LiH³⁺ at a bond length of 0.6: from a local energy fitted at a few configurations to a proof

An electron moves around two fixed nuclei on the z axis: A, of charge 3, at z = −0.3, and B, of charge 1, at z = 0.3. Its distances are a from A and b from B. E is the ground-state energy. In atomic units, without the constant Coulomb energy between A and B,
  H = −∇²/2 + V, with V = −3/a − 1/b.
A large variational calculation gives E ≈ −6.13586 (computed), and the continuum starts at 0. The task is to prove a lower bound without a basis set.

The configurations are |a − b| ≤ 0.6 ≤ a + b. Let c = (a² + b² − 0.36)/(2ab), the cosine of the angle between the directions to A and B. The lowest state is unique and has no nodes, so it is a function of a and b. With Δ = ∇²,
  |∇a|² = 1, |∇b|² = 1, ∇a·∇b = c, Δa = 2/a, Δb = 2/b.

The local energy of φ = exp(−S) is
  W = Hφ/φ = V + ΔS/2 − |∇S|²/2.
For any state ψ of this form, integration by parts gives ⟨ψ|H − W|ψ⟩ = ∫|∇ψ − ψ∇φ/φ|²/2 ≥ 0, so E ≥ inf W (Barta's inequality). Here S must be finite inside the region. It may have cusps, but no kink across a surface, which would add a delta function to W. It is easy to choose the coefficients that maximize the lowest W on a sample of configurations, but that proves nothing, since the optimum tends to push W down wherever it is not sampled. So minimize W numerically to find a counterexample, a simple configuration where W is lower, add it to the sample, and optimize again. The coefficients are rounded one at a time, optimizing the rest again. Rounding can lower W a little. The final bound is a round number just below inf W, and its gap to E comes from the printed numbers. Where W can diverge, the constraint is that its leading coefficient is not negative. Limits are for ε → 0⁺.

Take S = αa + βb + γ(a − b)⁴ + δ(a − b)⁶ + η(a − b)³, for which
  ∂S/∂a = α + 4γ(a − b)³ + 6δ(a − b)⁵ + 3η(a − b)²,
  ∂S/∂b = β − 4γ(a − b)³ − 6δ(a − b)⁵ − 3η(a − b)²,
  ΔS = 2α/a + 8γ(a − b)³/a + 12δ(a − b)⁵/a + 6η(a − b)²/a + 2β/b − 8γ(a − b)³/b − 12δ(a − b)⁵/b − 6η(a − b)²/b + 24γ(a − b)² + 60δ(a − b)⁴ + 12η(a − b) − 24γc(a − b)² − 60δc(a − b)⁴ − 12ηc(a − b).
The last three terms of S were picked by scanning about 25 simple ones, with constants sized from the variational wave function. That scan already optimized S over all configurations, and proved E ≥ −6.54 with
  S = 2.8a + 0.64b − 0.9(a − b)⁴ + (a − b)⁶ − 0.08(a − b)³.
Here the coefficients are found again from a sample, and the known optimum's gap to E sets how finely to round, and when to stop.

Begin with a sample of typical configurations, drawn at random from the variational wave function and moved to the nearest points of a coarse grid:
  a = 0.22, b = 0.78 (on the side of A): W ≈ −14.92 + 4.545α + 1.282β − 1.784γ − 0.6795δ + 2.616η − (0.7071α + 0.6115β − 0.06716γ − 0.03159δ + 0.08994η)² − (0.355β + 0.2494γ + 0.1173δ − 0.334η)²
  a = 0.3, b = 0.7 (on the side of A): W ≈ −11.43 + 3.333α + 1.429β + 0.4267γ + 0.2487δ − 0.2286η − (0.7071α + 0.3704β − 0.0862γ − 0.02069δ + 0.1616η)² − (0.6023β + 0.1542γ + 0.03701δ − 0.2891η)²
  a = 0.8, b = 1 (on the side of A): W ≈ −4.75 + 1.25α + β + 0.088γ + 0.00912δ − 0.21η − (0.707α + 0.566β − 0.00453γ − 0.000272δ + 0.017η)² − (0.424β + 0.0136γ + 0.000815δ − 0.0509η)²
  a = 0.6, b = 0.2 (on the side of B): W ≈ −10 + 1.67α + 5β + 0.747γ + 0.435δ + 0.4η − (0.707α + 0.118β + 0.151γ + 0.0362δ + 0.283η)² − (0.697β − 0.178γ − 0.0428δ − 0.335η)²
  a = 1, b = 0.8 (on the side of B): W ≈ −4.25 + α + 1.25β + 0.088γ + 0.00912δ + 0.21η − (0.707α + 0.566β + 0.00453γ + 0.000272δ + 0.017η)² − (0.424β − 0.0136γ − 0.000815δ − 0.0509η)²
  a = 0.15, b = 0.65 (on the side of A): W ≈ −21.54 + 6.667α + 1.538β − 0.8718γ + 0.09615δ + 2.154η − (0.7071α + 0.3082β − 0.1994γ − 0.07479δ + 0.2992η)² − (0.6364β + 0.3182γ + 0.1193δ − 0.4773η)²

Round 1. The best coefficients for the sample are about η = 0.19, δ = 25, γ = −9.14, β = −0.4 and α = 2.81, and the lowest W in it is then −5.57. That is above the computed E, so W must be lower somewhere else.
A counterexample is a = 0.6 + ε, b = ε (at B), where
  εW → β − 0.864γ − 0.46656δ − 1.08η − 1.
With these coefficients that is −5.4, so W → −∞. Add it to the sample.

Round 2. The best coefficients for the sample are about η = −1, δ = 14.3, γ = −7.22, β = 0.354 and α = 2.66, and the lowest W in it is then −6.11. That is above the computed E, so W must be lower somewhere else.
A counterexample is a = ε, b = 0.6 + ε (at A), where
  εW → α − 0.864γ − 0.46656δ + 1.08η − 3.
With these coefficients that is −1.9, so W → −∞. Add it to the sample.

Round 3. The best coefficients for the sample are about η = −0.098, δ = 1.2, γ = −0.93, β = 0.651 and α = 2.865, and the lowest W in it is then −6.46.
A counterexample is a = 0.62, b = 0.02 (on the axis, on the side of B), where
  W ≈ −54.8 + 1.61α + 50β − 41.8γ − 22.6δ − 52.3η − (0.707α + 0.707β)².
With these coefficients that is −6.94. Add it to the sample.

Round 4. The best coefficients for the sample are about η = −0.11, δ = 1.2, γ = −0.95, β = 0.65 and α = 2.86, and the lowest W in it is then −6.46.
A counterexample is a = 0.04, b = 0.64 (on the axis, on the side of A), where
  W ≈ −76.56 + 25α + 1.563β − 20.25γ − 10.94δ + 25.31η − (0.7071α + 0.7071β)².
With these coefficients that is −6.88. Add it to the sample.

Round 5. The best coefficients for the sample are about η = −0.092, δ = 1.1, γ = −0.89, β = 0.66 and α = 2.865, and the lowest W in it is then −6.47.
A counterexample is a = 0.7, b = 0.1 (on the axis, on the side of B), where
  W ≈ −14.29 + 1.429α + 10β − 7.406γ − 3.999δ − 9.257η − (0.7071α + 0.7071β)².
With these coefficients that is −6.76. Add it to the sample.

Round 6. The best coefficients for the sample are about η = −0.11, δ = 1.1, γ = −0.92, β = 0.66 and α = 2.86, and the lowest W in it is then −6.47.
A counterexample is a = 0.2, b = 0.8 (on the axis, on the side of A), where
  W = −0.5α² − αβ − 0.5β² + 5α + 1.25β − 3.24γ − 1.7496δ + 4.05η − 16.25.
With these coefficients that is −6.71. Add it to the sample.

Round 7. The best coefficients for the sample are about η = −0.069, δ = 0.58, γ = −0.66, β = 0.678 and α = 2.87, and the lowest W in it is then −6.50.
A counterexample is a = 1.1, b = 0.5 (on the axis, on the side of B), where
  W ≈ −4.73 + 0.909α + 2β − 0.943γ − 0.509δ − 1.18η − (0.707α + 0.707β)².
With these coefficients that is −6.65. Add it to the sample.

Round 8. The best coefficients for the sample are about η = −0.064, δ = 0.6, γ = −0.68, β = 0.66 and α = 2.82, and the lowest W in it is then −6.50.
A counterexample is a = 0.8, b = 0.2 (on the axis, on the side of B), where
  W ≈ −8.75 + 1.25α + 5β − 3.24γ − 1.75δ − 4.05η − (0.707α + 0.707β)².
With these coefficients that is −6.57. Add it to the sample.

Round 9. The best coefficients for the sample are about η = −0.078, δ = 0.61, γ = −0.7, β = 0.66 and α = 2.82, and the lowest W in it is then −6.50.
A counterexample is a = 0.7, b = 0.3 (on the side of B), where
  W ≈ −7.619 + 1.429α + 3.333β + 0.4267γ + 0.2487δ + 0.2286η − (0.7071α + 0.3704β + 0.0862γ + 0.02069δ + 0.1616η)² − (0.6023β − 0.1542γ − 0.03701δ − 0.2891η)².
With these coefficients that is −6.56. Add it to the sample.

Round 10. The best coefficients for the sample are about η = −0.065, δ = 0.77, γ = −0.78, β = 0.64 and α = 2.78, and the lowest W in it is then −6.51.
A counterexample is a = 0.18, b = 0.63 (on the side of A), where
  W ≈ −18.254 + 5.5556α + 1.5873β + 0.24107γ + 0.41494δ + 0.53571η − (0.70711α + 0.21606β − 0.17899γ − 0.054367δ + 0.29831η)² − (0.67329β + 0.24541γ + 0.074544δ − 0.40902η)².
With these coefficients that is −6.56. Add it to the sample.

Round 11. The best coefficients for the sample are about η = −0.072, δ = 0.97, γ = −0.88, β = 0.64 and α = 2.796, and the lowest W in it is then −6.51.
No configuration is much lower now. With S = 2.796a + 0.64b − 0.88(a − b)⁴ + 0.97(a − b)⁶ − 0.072(a − b)³, the inequality W ≥ −6.53, with its denominators cleared, was verified rigorously for all configurations by Bernstein subdivision. That proves E ≥ −6.53, which leaves a gap of 0.39 to the computed E. This bound is better than the −6.54 that the scan had already proved. Without rounding, the lowest W in the sample could reach −6.50 (computed). So no coefficients can give more than about that, and the rest of the gap needs more terms.